Sturmian bounds for H₇⁶⁺ as a piece of the simple cubic lattice

Nuclei 1–7, each of charge 1, are fixed at (0,1,0), (0,1,1), (1,0,1), (1,1,0), (1,1,1), (1,2,1) and (2,1,1), in units of 2.5. An electron in ℝ³, at distances r₁, …, r₇ from them, has H = −½Δ − 1/r₁ − … − 1/r₇ in atomic units. We enclose its ground energy E.

Bounds are rounded outwards (lower ones down, upper ones up), and the ratios Mv/v up for E's lower bound and down for its upper one. Gaps and percentages of −E come from the printed bounds.

The point group Cs makes the sites within {3,6} equivalent. The table gives the distances Rᵢⱼ, the potential of the other charges Zⱼ, and ⟨H⟩ (rounded up) in each nucleus's own 1s orbital. Distances, overlaps and matrices are shown rounded, but used unrounded.
site | to 1 | to 2 | to 3 | to 4 | to 5 | to 6 | to 7 | Σ Zⱼ/Rᵢⱼ | 1s energy
1 | 0 | 2.5 | 4.33 | 2.5 | 3.54 | 4.33 | 5.59 | 1.72 | −2.20
2 | 2.5 | 0 | 3.54 | 3.54 | 2.5 | 3.54 | 5 | 1.85 | −2.32
3 | 4.33 | 3.54 | 0 | 3.54 | 2.5 | 5 | 3.54 | 1.68 | −2.16
4 | 2.5 | 3.54 | 3.54 | 0 | 2.5 | 3.54 | 3.54 | 1.93 | −2.40
5 | 3.54 | 2.5 | 2.5 | 2.5 | 0 | 2.5 | 2.5 | 2.28 | −2.73
7 | 5.59 | 5 | 3.54 | 3.54 | 2.5 | 3.54 | 0 | 1.63 | −2.11
Site 5 gives E ≤ −2.73, and merging all 7 units of charge gives E ≥ −24.5.

In the inner product of −½Δ + k²/2, k/rᵢ = Σₙ Pᵢₙ/n, where Pᵢₙ projects on the n² Sturmians of shell n about site i (hydrogen orbitals, all with exponent k). So H ≥ −k²/2 exactly when K = Σ ZᵢPᵢₙ/n is at most k (Birman–Schwinger). Past shell N, replacing 1/n by 1/(N+1) raises K and gives a lower bound on E, while replacing it by 0 gives an upper bound. As Σₙ Pᵢₙ = 1, either leaves a finite matrix.

For N = 1, K ≤ 3.5 + ½Σ ZᵢPᵢ₁, and that sum's nonzero eigenvalues are those of Mᵢⱼ = S(Rᵢⱼ)Zⱼ, with the overlap S(R) = (1+kR)e^(−kR). For a positive v, the top one lies between the least and greatest (Mv)ᵢ/vᵢ (Collatz–Wielandt). At k = 4.1, S(2.5) = 0.00040 and the rest are under 0.0005. With v = 1 the greatest ratio is 1.002. So K ≤ 3.5 + 1.002/2 ≤ 4.1, and E ≥ −8.405.
For the upper bound, K ≥ Σ ZᵢPᵢ₁. At k = 1.4, S(2.5) = 0.136, S(3.54) = 0.042, S(4.33) = 0.016, S(5) = 0.0073 and S(5.59) = 0.0035. Here are M, with its columns summed over equivalent sites, and a v:
M | 1 | 2 | 3,6 | 4 | 5 | 7 | v | Mv/v
1 | 1 | 0.136 | 0.033 | 0.136 | 0.042 | 0.004 | 3 | 1.483
2 | 0.136 | 1 | 0.084 | 0.042 | 0.136 | 0.007 | 4 | 1.416
3 | 0.016 | 0.042 | 1.007 | 0.042 | 0.136 | 0.042 | 3 | 1.450
4 | 0.136 | 0.042 | 0.084 | 1 | 0.136 | 0.042 | 4 | 1.442
5 | 0.042 | 0.136 | 0.272 | 0.136 | 1 | 0.136 | 6 | 1.406
7 | 0.004 | 0.007 | 0.084 | 0.042 | 0.136 | 1 | 3 | 1.425
So K reaches 1.406 ≥ 1.4, and E ≤ −0.98.

More shells, with k tuned, give these bounds in interval arithmetic. Only functions invariant under Cs are needed, as the ground state is positive.
N | functions | tail 7/(N+1) | lower | upper | gap/(−E) | time
1 | 6 | 7/2 | −8.01 | −1.00 | 248% | 30 ms
2 | 25 | 7/3 | −4.53 | −1.48 | 108% | 30 ms
3 | 64 | 7/4 | −3.30 | −2.01 | 46% | 30 ms
4 | 130 | 7/5 | −2.96 | −2.44 | 18% | 40 ms
6 | 371 | 1 | −2.858 | −2.796 | 2.2% | 0.1 s
8 | 804 | 7/9 | −2.843 | −2.818 | 0.88% | 0.4 s
11 | 1936 | 7/12 | −2.8375 | −2.8288 | 0.31% | 3.6 s
From N = 6 to 11 the gap falls like N^−3.2. The upper bound passes site 5's −2.73 by N = 6. An uncertified Ritz calculation in 337 Gaussians gives −2.8342.

A cut only misprices the weight beyond it. Here, uncertified, are the N = 11 trial state's weights ⟨Pᵢₙ⟩ in percent, the Gaussians' ⟨1/rᵢ⟩ = −∂E/∂Zᵢ, and the same derivative of the N = 2 lower bound.
site | n=1 | 2 | 3 | 4 | 5 | 6 | 7 | n>7 | ⟨1/rᵢ⟩ | at N=2
1 | 1.5 | 4.9 | 14.2 | 26.1 | 27.5 | 15.7 | 5.1 | 5.0 | 0.346 | 1.18
2 | 4.5 | 11.5 | 24.7 | 32.5 | 19.7 | 3.9 | 0.8 | 2.4 | 0.446 | 1.27
3 | 1.9 | 6.9 | 20.6 | 34.6 | 26.0 | 6.3 | 0.9 | 2.8 | 0.389 | 1.12
4 | 7.6 | 15.8 | 28.0 | 30.5 | 13.8 | 1.2 | 1.0 | 2.1 | 0.505 | 1.29
5 | 41.1 | 34.3 | 16.4 | 5.3 | 1.8 | 0.4 | 0.2 | 0.5 | 0.936 | 1.78
7 | 1.3 | 5.2 | 17.3 | 32.1 | 28.1 | 10.2 | 2.2 | 3.6 | 0.363 | 1.11
So ⟨−½Δ⟩ ≈ −2.834 + 0.346 + 0.446 + 2×0.389 + 0.505 + 0.936 + 0.363 ≈ 0.54. Cutting only some sites from 8 shells to 2 drops the lower bound from −2.843 to −3.144 for {3,6} (11% of −E), −3.029 for {1} (6.6%), −3.004 for {7} (5.7%), −2.964 for {2} (4.3%), −2.942 for {4} (3.5%) and −2.864 for {5} (0.74%).

Taking one nucleus away, with the others fixed, releases its repulsion less the rise in E:
removed | N | new E | repulsion lost | net energy released
1 | 14 | [−2.5199, −2.5162] | [1.7236, 1.7237] | [1.402, 1.415]
2 | 9 | [−2.452, −2.435] | [1.8485, 1.8486] | [1.446, 1.472]
3 | 7 | [−2.490, −2.458] | [1.6794, 1.6795] | [1.299, 1.341]
4 | 9 | [−2.415, −2.397] | [1.9313, 1.9314] | [1.490, 1.518]
5 | 9 | [−2.209, −2.189] | [2.2828, 2.2829] | [1.634, 1.664]
7 | 11 | [−2.5060, −2.4986] | [1.6274, 1.6275] | [1.288, 1.305]
Losing nucleus 5 provably releases most among these.